A one-dimensional cluster A₃BC with contact forces

The real line holds three bosons A of mass 9, one particle B of mass 9 and one particle C of mass 1. H = Σpᵢ²/2mᵢ + Σgᵢⱼδ(xᵢ − xⱼ) over ten pairs (ħ = 1), where g(AA) = −3, g(AB) = −2, g(AC) = −3 and g(BC) = 0. Is A₃BC stable, and where is the bottom E of its spectrum?

Decimal bounds, including those on the margin of stability, are rounded outwards (lower ones down, upper ones up). Percentages come from the printed bounds.

A pair of reduced mass μ has the cusp exp(−κ|x|), with κ = −μg: κ(AA) = 3 × 9/2 = 27/2, κ(AB) = 2 × 9/2 = 9, κ(AC) = 3 × 9/10 = 27/10 and κ(BC) = 0 × 9/10 = 0. So A₂ is bound at −½ × 27/2 × 3 = −81/4, AB is bound at −½ × 9 × 2 = −9 and AC is bound at −½ × 27/10 × 3 = −81/20.

Hall–Post: the internal kinetic energy is the sum of the pairs' relative ones with weights (mᵢ + mⱼ)/37, and each weight divides that pair's energy. That gives E ≥ −3 × (81/4)/(18/37) − 3 × 9/(18/37) − 3 × (81/20)/(10/37) = −22533/100 = −225.3300.

Barta: E is at least the least Hψ/ψ of any positive ψ. The product ψ of the ten cusps cancels every δ, and decays in each gap at the rate a = Σκ of the pairs spanning it. With vᵢ = −∂ᵢ ln ψ/mᵢ, the ten orderings up to reflection have
ordering | a | v | Hψ/ψ = −Σ½mv² | probability, rounded to sum to 1
AAABC | 387/10, 252/5, 351/10, 81/10 | −43/10, −13/10, 17/10, 3, 81/10 | −4428/25 | 0.1874
AAACB | 387/10, 252/5, 351/10, 27 | −43/10, −13/10, 17/10, 81/10, 3 | −4428/25 | 0.0562
AABAC | 387/10, 252/5, 207/5, 81/10 | −43/10, −13/10, 1, 37/10, 81/10 | −4743/25 | 0.1589
AABCA | 387/10, 252/5, 207/5, 387/10 | −43/10, −13/10, 1, 27/10, 43/10 | −4554/25 | 0.0332
AACAB | 387/10, 252/5, 477/10, 27 | −43/10, −13/10, 27/10, 23/10, 3 | −3969/25 | 0.0414
AACBA | 387/10, 252/5, 477/10, 387/10 | −43/10, −13/10, 27/10, 1, 43/10 | −4554/25 | 0.0289
ABAAC | 387/10, 477/10, 207/5, 81/10 | −43/10, −1, 7/10, 37/10, 81/10 | −4608/25 | 0.1679
ABACA | 387/10, 477/10, 207/5, 387/10 | −43/10, −1, 7/10, 27/10, 43/10 | −4419/25 | 0.0351
ACAAB | 387/10, 207/5, 477/10, 27 | −43/10, −27/10, −7/10, 23/10, 3 | −3834/25 | 0.0504
BAAAC | 27, 477/10, 207/5, 81/10 | −3, −23/10, 7/10, 37/10, 81/10 | −4023/25 | 0.2406
The least value, in AABAC, proves E ≥ −4743/25 = −189.7200. The probabilities go as 1/Πa, and averaging with their unrounded values gives E ≤ −174.7767.

The v need not be a gradient. Squaring ∂ᵢ + mᵢvᵢ proves E ≥ −max Σ½mv² whenever the separation speeds of two neighbours, before and after their exchange, add up to at least −2g: 6 for AA, 4 for AB, 6 for AC and 0 for BC. The optimum rounds to this, with v reversed and negated in mirror images.
ordering | v | Σ½mv²
AAABC | −4.31, −1.31, 1.69, 3.09, 7.52 | 175.409
AAACB | −4.31, −1.31, 1.69, 7.52, 3.09 | 175.409
AABAC | −4.17, −1.17, 0.95, 3.55, 7.73 | 175.05905
AABCA | −4.22, −1.22, 0.92, 2.43, 4.25 | 174.8781
AACAB | −4.44, −1.44, 2.12, 2.29, 3.37 | 174.9941
AACBA | −4.28, −1.28, 2.69, 1.18, 4.1 | 175.33445
ABAAC | −4.05, −1.2, 0.68, 3.68, 7.97 | 175.0733
ABACA | −4.13, −1.21, 0.65, 2.68, 4.39 | 175.5614
ACAAB | −4.56, −3.16, −0.72, 2.28, 3.36 | 175.0928
BAAAC | −3.35, −2.2, 0.8, 3.8, 8.4 | 175.42125
In BAAAC, for instance, BA has 1.15 + 2.85 = 4 with ABAAC, AA has 2 × 3 = 6 and AC has 4.6 + 1.4 = 6 with BAACA. Hence E ≥ −175.5614.

For an upper bound, let the rate in a gap depend freely on the two groups that it separates: a = 38.4 for A–A₂BC, 28.8 for B–A₃C, 7.9 for C–A₃B, 50.4 for A₂–ABC, 48.3 for AB–A₂C, 41.3 for AC–A₂B and 35.9 for BC–A₃.
ordering | probability, rounded to sum to 1 | v | Σ½mv² | contacts Σga
AAABC | 0.1912 | −64/15, −4/3, 29/18, 28/9, 7.9 | 176.4 | −115.2 − 151.2 − 71.8 = −338.2
AAACB | 0.0524 | −64/15, −4/3, 29/18, 7.1, 3.2 | 172.9 | −115.2 − 151.2 − 107.7 = −374.1
AABAC | 0.1662 | −64/15, −4/3, 91/90, 167/45, 7.9 | 187.7 | −115.2 − 100.8 − 82.6 − 23.7 = −322.3
AABCA | 0.0342 | −64/15, −4/3, 91/90, 2.9, 64/15 | 180.6 | −115.2 − 100.8 − 115.2 = −331.2
AACAB | 0.0390 | −64/15, −4/3, 2.1, 13/6, 3.2 | 159.3 | −115.2 − 151.2 − 144.9 − 57.6 = −468.9
AACBA | 0.0292 | −64/15, −4/3, 2.1, 1.1, 64/15 | 179.5 | −115.2 − 151.2 − 76.8 = −343.2
ABAAC | 0.1734 | −64/15, −1.1, 7/9, 167/45, 7.9 | 183.3 | −76.8 − 96.6 − 123.9 − 23.7 = −321
ABACA | 0.0357 | −64/15, −1.1, 7/9, 2.9, 64/15 | 176.2 | −76.8 − 96.6 − 123.9 − 115.2 = −412.5
ACAAB | 0.0475 | −64/15, −2.9, −7/9, 13/6, 3.2 | 156.1 | −115.2 − 123.9 − 144.9 − 57.6 = −441.6
BAAAC | 0.2312 | −3.2, −13/6, 7/9, 167/45, 7.9 | 163.1 | −57.6 − 144.9 − 123.9 − 23.7 = −350.1
The unrounded entries give E ≤ −174.9791, and sums of 3, 8 and 24 such functions, with identical particles told apart and then symmetrized, give −175.0227, −175.0668 and −175.0885 (1.7 s).

Against E ≤ −175.0885, relative gaps are 29% for Hall–Post, 8.4% for Barta and 0.090% for the unrounded v, whose bound is −175.2459 (30 ms). Uncertified, the optimum's multipliers (and the trial state) give probability 0.216 (0.223) to BAAAC, 0.196 (0.195) to AAABC and 0.178 (0.174) to ABAAC, the trial state's three likeliest orderings, while ⟨δ⟩ is 20.77 (20.73) for AA, 17.34 (17.38) for AB, 6.62 (6.59) for AC and 5.82 (5.84) for BC.

The same bound on the fragments gives thresholds of at least −142.9898 for C + A₃B, at least −112.3590 for B + A₃C, −81 for BC + A₃, at least −64.9277 for A + A₂BC, at least −53.9704 for AC + A₂B, at least −43.7605 for AB + A₂C and at least −33.4438 for A₂ + ABC. So A₃BC is stable, by at least 32.0987, or about 18% of |E|.